Blume–Capel model on the diamond lattice, with J₁, J₂, J₃, J₄ and D

The infinite diamond lattice has sites (0,0,0), (1,1,1), repeated with periods (2,2,0), (2,0,2) and (0,2,2), with metric R² = x² + y² + z². Each site has a spin S = 0 or ±1, and H = Σ J SᵢSⱼ + Σ D Sᵢ², counting each pair once, with couplings labelled by symmetry class.

class | R² | example | pairs per site
1 | 3 | (0,0,0) to (1,1,1) | 2
2 | 8 | (0,0,0) to (2,2,0) | 6
3 | 11 | (0,0,0) to (−3,1,1) | 6
4 | 16 | (0,0,0) to (4,0,0) | 3

Bound the ground-state energy per site, E₀, for (J₁, J₂, J₃, J₄, D) = (4, 2, −2, 1, −1), (−4, 2, 2, 2, −1), (−3, 1, −1, −1, −1), (10, 4, −3, −9, −2), (4, 2, 1, −1, 9), (3, 2, 1, 1, 2) and (4, 1, 1, −1, −2).

With spatial averages Q = ⟨S²⟩ and C = ⟨SᵢSⱼ⟩, the energy per site is E = 2J₁C₁ + 6J₂C₂ + 6J₃C₃ + 3J₄C₄ + DQ. An inequality that holds in every state of a small cluster can be averaged over all the cluster's symmetry images. That makes it a linear constraint on these moments in any configuration, periodic or not. Below, a, b, c, … are the values on a cluster's sites, in order, and brackets give the classes of their pairs. Each step adds a constraint that the last optimum violates, and minimizes E again. The steps were picked from a wider search, with the final certificate known.

For (4, 2, −2, 1, −1), E = −Q + 8C₁ + 12C₂ − 12C₃ + 3C₄. Term by term, E ≥ −36 at the moments (Q, C₁, C₂, C₃, C₄) = (1, −1, −1, 1, −1).
On the triangle a (0,0,0), b (2,2,0), c (3,−1,1) [ab in class 2; ac, bc in 3], the integer N = a+b−2c has ⟨N⟩ = 0 and ⟨N²⟩ = 6Q + 2C₂ − 8C₃, so N(N−1) ≥ 0 gives L₁ = 3Q + C₂ − 4C₃ ≥ 0. It was −2 at the last optimum; now linear programming gives E ≥ −30 at (1, −1, −1, 1/2, −1).
On the triangle a (0,0,0), b (2,2,0), c (1,1,1) [ac, bc in 1; ab in 2], ab + ac + bc ≥ −1 in all 3³ states, so L₂ = 1 + 2C₁ + C₂ ≥ 0. It was −2; now E ≥ −22 at (1, 0, −1, 1/2, −1).
On the sites of L₁, ab − ac − bc ≥ −1 in all 3³ states, so L₃ = 1 + C₂ − 2C₃ ≥ 0. It was −1; now E ≥ −16 at (1, 0, −1, 0, −1).
On (0,0,0), (4,0,0), (2,2,0) [ac, bc in 2; ab in 4], a² + b² + 2ab + ac + bc ≥ 0 in all 3³ states, so L₄ = Q + C₂ + C₄ ≥ 0. It was −1; now E ≥ −14 at (1, −1/2, 0, 1/2, −1).
The certificate is E + 14 = 4L₂ + 6L₃ + 2L₄ + 3(1 − Q) + (1 + C₄), in which no term is negative. From above, a search of periodic cells suggests S = −1 where x + y − z ≡ 0, 5 mod 8; otherwise S = +1 (4-site cell). Per cell SᵢSⱼ sums to −4 over 8, 0 over 24, 12 over 24 and −12 over 12 pairs, which matches the optimum, so E₀ = −14.
Relative to the ordering energy (a uniformly random configuration’s energy minus this one’s), −2/3 + 14 = 40/3, the gap went 165%, 120%, 60%, 15%, 0, and dropping one constraint reopens it to 53% (L₂), 38% (L₃) or 15% (L₄). For general couplings the multipliers are J₁ on L₂, −3J₃ on L₃, 6J₂ + 3J₃ − J₁ on L₄, 6J₂ + 3J₃ − J₁ − D on (1 − Q) and J₁ − 6J₂ − 3J₃ + 3J₄ on (1 + C₄). Varying J₂ alone, the proof holds for 5/3 ≤ J₂ ≤ 13/6.

For (−4, 2, 2, 2, −1), E = −Q − 8C₁ + 12C₂ + 12C₃ + 6C₄. With L₁ to L₄, E ≥ −33 at (1, 1, −1, −1, 0).
On the sites of L₂, (2c−a−b)(2c−a−b−1) ≥ 0 gives L₅ = 3Q − 4C₁ + C₂ ≥ 0. It was −2; now E ≥ −29 at (1, 1/2, −1, −1, 0).
On the sites of L₁, ab + ac + bc ≥ −1 in all 3³ states, so L₆ = 1 + C₂ + 2C₃ ≥ 0. It was −2; now E ≥ −19 at (1, 3/4, 0, −1/2, −1).
On the sites of L₂, ab − ac − bc ≥ −1 in all 3³ states, so L₇ = 1 − 2C₁ + C₂ ≥ 0. It was −1/2; now E ≥ −17 at (1, 1/2, 0, −1/2, −1).
The certificate is E + 17 = 2L₄ + 6L₆ + 4L₇ + 3(1 − Q) + 4(1 + C₄). Take S = −1 where x + y − z ≡ 0, 1 mod 8; otherwise S = +1 (4-site cell). Per cell SᵢSⱼ sums to 4 over 8, 0 over 24, −12 over 24 and −12 over 12 pairs, which matches the optimum, so E₀ = −17.
Relative to the ordering energy, −2/3 + 17 = 49/3, the gap went 98%, 73%, 12%, 0, and dropping one constraint reopens it to 12% (L₄), 49% (L₆) or 12% (L₇). The simpler choice of S = 0 everywhere has moments (0, 0, 0, 0, 0), so the certificate's nonzero terms are L₆ = 1, L₇ = 1, 1 − Q = 1 and 1 + C₄ = 1, and it lies 6·1 + 4·1 + 3·1 + 4·1 = 17 above the lower bound.

For (−3, 1, −1, −1, −1), E = −Q − 6C₁ + 6C₂ − 6C₃ − 3C₄. With L₁ to L₇, E ≥ −10 at (1, 1, 1, 1, 1).
The certificate is E + 10 = 3L₃ + 3L₇ + (1 − Q) + 3(1 − C₄). Take S = +1 everywhere. Per cell SᵢSⱼ sums to 4 over 4, 12 over 12, 12 over 12 and 6 over 6 pairs, which matches the optimum, so E₀ = −10.
Relative to the ordering energy, −2/3 + 10 = 28/3, dropping one constraint reopens the gap to 32% (L₃) or 32% (L₇). For general couplings the multipliers are −3J₃ on L₃, 6J₂ + 3J₃ on L₇, −D on (1 − Q), −2J₁ − 12J₂ − 6J₃ on (1 − C₁) and −3J₄ on (1 − C₄). Varying D alone, the proof holds for D ≤ 0.

For (10, 4, −3, −9, −2), E = −2Q + 20C₁ + 24C₂ − 18C₃ − 27C₄. With L₁ to L₇, E ≥ −53 at (1, 0, −1, 0, 1).
On (2,−2,0), (0,0,0), (2,0,2) [all pairs in class 2], ab + ac + bc ≥ −1 in all 3³ states, so L₈ = 1 + 3C₂ ≥ 0. It was −2; now E ≥ −149/3 at (1, −1/3, −1/3, 1/3, 1).
On (0,0,0), (4,0,0), (1,1,1) [ac in 1; bc in 3; ab in 4], (2a−3b+c)(2a−3b+c−1) ≥ 0 gives L₉ = 7Q + 2C₁ − 3C₃ − 6C₄ ≥ 0. It was −2/3; now E ≥ −140/3 at (1, −1/3, −1/3, 1/3, 8/9).
On the sites of L₉, −ab + ac − bc ≥ −1 in all 3³ states, so L₁₀ = 1 + C₁ − C₃ − C₄ ≥ 0. It was −5/9; now E ≥ −113/3 at (1, −1/3, −1/3, −1/3, 1).
On the centred tetrahedron a (0,0,0), b (2,2,0), c (1,1,1), d (2,0,2), e (0,2,2), add these lines, whose means follow the arrows:
  a² + b² + d² + e² → 4Q
  ac + bc + cd + ce → 4C₁
  2(ab + ad + ae + bd + be + de) → 12C₂
Over 3⁵ states the least sum is 0, so L₁₁ = Q + C₁ + 3C₂ ≥ 0. It was −1/3; now E ≥ −37 at (1, 0, −1/3, 0, 1).
The certificate is E + 37 = 6L₈ + 18L₁₀ + 2L₁₁ + 4(1 − Q) + 9(1 − C₄). Take S = −1 where y ≡ 0, 1 mod 4; otherwise S = +1 (4-site cell). Per cell SᵢSⱼ sums to 0 over 8, −8 over 24, 0 over 24 and 12 over 12 pairs, which matches the optimum, so E₀ = −37.
Relative to the ordering energy, −4/3 + 37 = 107/3, the gap went 45%, 36%, 27%, 1.9%, 0, and dropping one constraint reopens it to 4.8% (L₈), 21% (L₁₀) or 1.9% (L₁₁). As C₃ = −L₈ − L₁₀ + L₁₁ + (1 − Q) + (1 − C₄), any configuration within ε of E₀ has −(1/6)ε ≤ C₃ ≤ (1/2)ε.

For (4, 2, 1, −1, 9), E = 9Q + 8C₁ + 12C₂ + 6C₃ − 3C₄. With L₁ to L₁₁, E ≥ −63/10 at (0, −3/5, 1/5, −3/5, 1/10).
On (0,0,0), (4,0,0) [in class 4], (a−b)(a−b−1) ≥ 0 gives L₁₂ = Q − C₄ ≥ 0. It was −1/10; now E ≥ −6 at (0, −3/5, 1/5, −3/5, 0).
On (0,0,0), (1,1,1) [in class 1], a² + b² + 2ab ≥ 0 in all 3² states, so L₁₃ = Q + C₁ ≥ 0. It was −3/5; now E ≥ −4 at (1/2, −1/2, 0, −1/2, 1/2).
On the tetrahedron a (0,0,0), b (2,2,0), c (1,1,1), d (2,0,2), add:
  6c² + a² + b² + d² → 9Q
  5(ac + bc + cd) → 15C₁
  2(ab + ad + bd) → 6C₂
Over 3⁴ states the least sum is 0, so L₁₄ = 3Q + 5C₁ + 2C₂ ≥ 0. It was −1; now E ≥ −3 at (0, 0, 0, −1/2, 0).
On a (1,−1,−1), b (3,1,−1), c (0,0,0), d (2,2,0), e (3,−1,1), f (2,0,2), add:
  3(c² + d² + f²) + 2(a² + b² + e²) → 15Q
  5(ac + bd + ef) → 15C₁
  6(cd + cf + df) + 4(ab + ae + be) → 30C₂
  5(ad + af + bc + bf + ce + de) → 30C₃
Over 3⁶ states the least sum is 0, so L₁₅ = Q + C₁ + 2C₂ + 2C₃ ≥ 0. It was −1; now E ≥ −8/19 at (13/19, −7/19, −2/19, −1/19, 13/19).
On the sites of L₉, a² + b² − 2ab + ac − bc ≥ 0 in all 3³ states, so L₁₆ = 2Q + C₁ − C₃ − 2C₄ ≥ 0. It was −6/19; now E ≥ 0 at (0, 0, 0, 0, 0).
The certificate is E = (4/3)L₁₁ + (1/6)L₁₃ + (1/4)L₁₄ + (15/4)L₁₅ + (3/2)L₁₆. Take S = 0 everywhere. Per cell SᵢSⱼ sums to 0 over 4, 0 over 12, 0 over 12 and 0 over 6 pairs, which matches the optimum, so E₀ = 0.
Relative to the ordering energy, 6, the gap went 105%, 100%, 67%, 50%, 7.0%, 0, and dropping one constraint reopens it to 15% (L₁₁), 4.2% (L₁₄), 50% (L₁₅) or 7.0% (L₁₆). Dropping just L₁₃ costs nothing. For general couplings the multipliers are (6J₂ + 3J₄ + D − 2J₁ − 6J₃)/3 on L₁₁, (30J₄ + 13D − 14J₁ − 12J₂ − 6J₃)/6 on L₁₃, (4J₁ − 3J₄ − 2D)/4 on L₁₄, (12J₃ − 3J₄)/4 on L₁₅ and −3J₄/2 on L₁₆. Varying J₄ alone, the proof holds for −31/30 ≤ J₄ ≤ −2/3.

For (3, 2, 1, 1, 2), E = 2Q + 6C₁ + 12C₂ + 6C₃ + 3C₄. With L₁ to L₁₆, E ≥ −29/5 at (1, −2/5, −1/5, −1/10, −4/5).
On the sites of L₉, ab + ac + bc ≥ −1 in all 3³ states, so L₁₇ = 1 + C₁ + C₃ + C₄ ≥ 0. It was −3/10; now E ≥ −37/7 at (1, −1/7, −2/7, −1/7, −5/7).
On a (2,0,−2), b (1,−1,−1), c (2,−2,0), d (0,0,0), e (4,0,0), f (2,2,0), g (3,−1,1), k (1,1,1), l (2,0,2), add:
  2(a² + c² + d² + e² + f² + l²) → 12Q
  4(ab + bc + bd + cg + dk + eg + fk + gl + kl) → 36C₁
  4(ac + ad + ae + af + cd + ce + cl + df + dl + ef + el + fl) + 3(bg + bk + gk) → 57C₂
  4(ag + ak + be + bf + bl + ck + dg + ek + fg) → 36C₃
  6(al + cf + de) → 18C₄
Over 3⁹ states the least sum is −9, so L₁₈ = 3 + 4Q + 12C₁ + 19C₂ + 12C₃ + 6C₄ ≥ 0. It was −43/7; now E ≥ −7/3 at (2/3, 1/3, −1/3, −1/6, −2/9).
On the sites of L₁₈, add:
  2(a² + c² + d² + e² + f² + l²) → 12Q
  2(ab + bc + bd + cg + dk + eg + fk + gl + kl) → 18C₁
  4(ac + ad + ae + af + cd + ce + cl + df + dl + ef + el + fl) + bg + bk + gk → 51C₂
  2(ag + ak + be + bf + bl + ck + dg + ek + fg) → 18C₃
  4(al + cf + de) → 12C₄
Over 3⁹ states the least sum is −1, so L₁₉ = 1 + 12Q + 18C₁ + 51C₂ + 18C₃ + 12C₄ ≥ 0. It was −23/3; now E ≥ −79/41 at (1, −17/41, −7/41, −5/41, 55/123).
On the sites of L₁₈, add:
  ab + bc + bd + cg + dk + eg + fk + gl + kl → 9C₁
  ac + ad + ae + af + bg + bk + cd + ce + cl + df + dl + ef + el + fl + gk → 15C₂
  ag + ak + be + bf + bl + ck + dg + ek + fg → 9C₃
  al + cf + de → 3C₄
Over 3⁹ states the least sum is −4, so L₂₀ = 4 + 9C₁ + 15C₂ + 9C₃ + 3C₄ ≥ 0. It was −84/41; now E ≥ −3/2 at (25/44, −15/44, 0, −5/44, 1/33).
The certificate is E + 3/2 = (3/16)L₁₈ + (5/48)L₁₉ + (5/24)L₂₀. Take S = −1 at (2,2,−4), (0,4,−4), (3,3,−3), (1,5,−3), (0,−2,−2), (2,0,−2), (−1,1,−1), (1,3,−1), (0,0,0), (−2,2,0), (1,1,1), (−1,3,1), (0,−2,2), (−2,0,2), (3,1,3), (1,3,3), (0,0,4), (2,2,4), (−1,3,5), (1,5,5), (2,0,6), (0,2,6), (1,−1,7), (−1,1,7); otherwise S = +1, with periods (4,4,0), (4,−4,0), (0,0,12) (48-site cell). Per cell SᵢSⱼ sums to −32 over 96, 0 over 288, 48 over 288 and −112 over 144 pairs, and the moments are (1, −1/3, 0, 1/6, −7/9), so −3/2 ≤ E₀ ≤ −4/3. The gap, (3/16)·(1/3) + (5/48)·(2/3) + (5/24)·(1/6) = 1/6, comes from L₁₈ = 1/3, L₁₉ = 2/3 and L₂₀ = 1/6. The search did not close it.
Relative to the ordering energy, 4/3 + 4/3 = 8/3, the gap went 168%, 148%, 38%, 22%, 6.3%, and dropping one constraint widens it to 16% (L₁₈), 38% (L₁₉) or 22% (L₂₀). The simpler choice of S = −1 where x + y − z ≡ 0, 5 mod 8; otherwise S = +1 (4-site cell) has moments (1, −1/2, 0, 1/2, −1), so the certificate's nonzero terms are L₁₈ = 1, L₁₉ = 1 and L₂₀ = 1, and it lies (3/16)·1 + (5/48)·1 + (5/24)·1 = 1/2 above the lower bound.

For (4, 1, 1, −1, −2), E = −2Q + 8C₁ + 6C₂ + 6C₃ − 3C₄. With L₁ to L₂₀, E ≥ −13 at (1, −1, 1, −1, 1).
The certificate is E + 13 = 4L₂ + 2L₆ + 2(1 − Q) + 2(1 + C₃) + 3(1 − C₄). Take S = −1 where x ≡ 0 mod 2; otherwise S = +1 (2-site cell). Per cell SᵢSⱼ sums to −4 over 4, 12 over 12, −12 over 12 and 6 over 6 pairs, which matches the optimum, so E₀ = −13.
As C₂ = 1 + L₆ − 2(1 + C₃), and C₂ ≤ 1 always, any configuration within ε of E₀ has 1 − ε ≤ C₂ ≤ 1.

The searches whose results were kept took 4 s.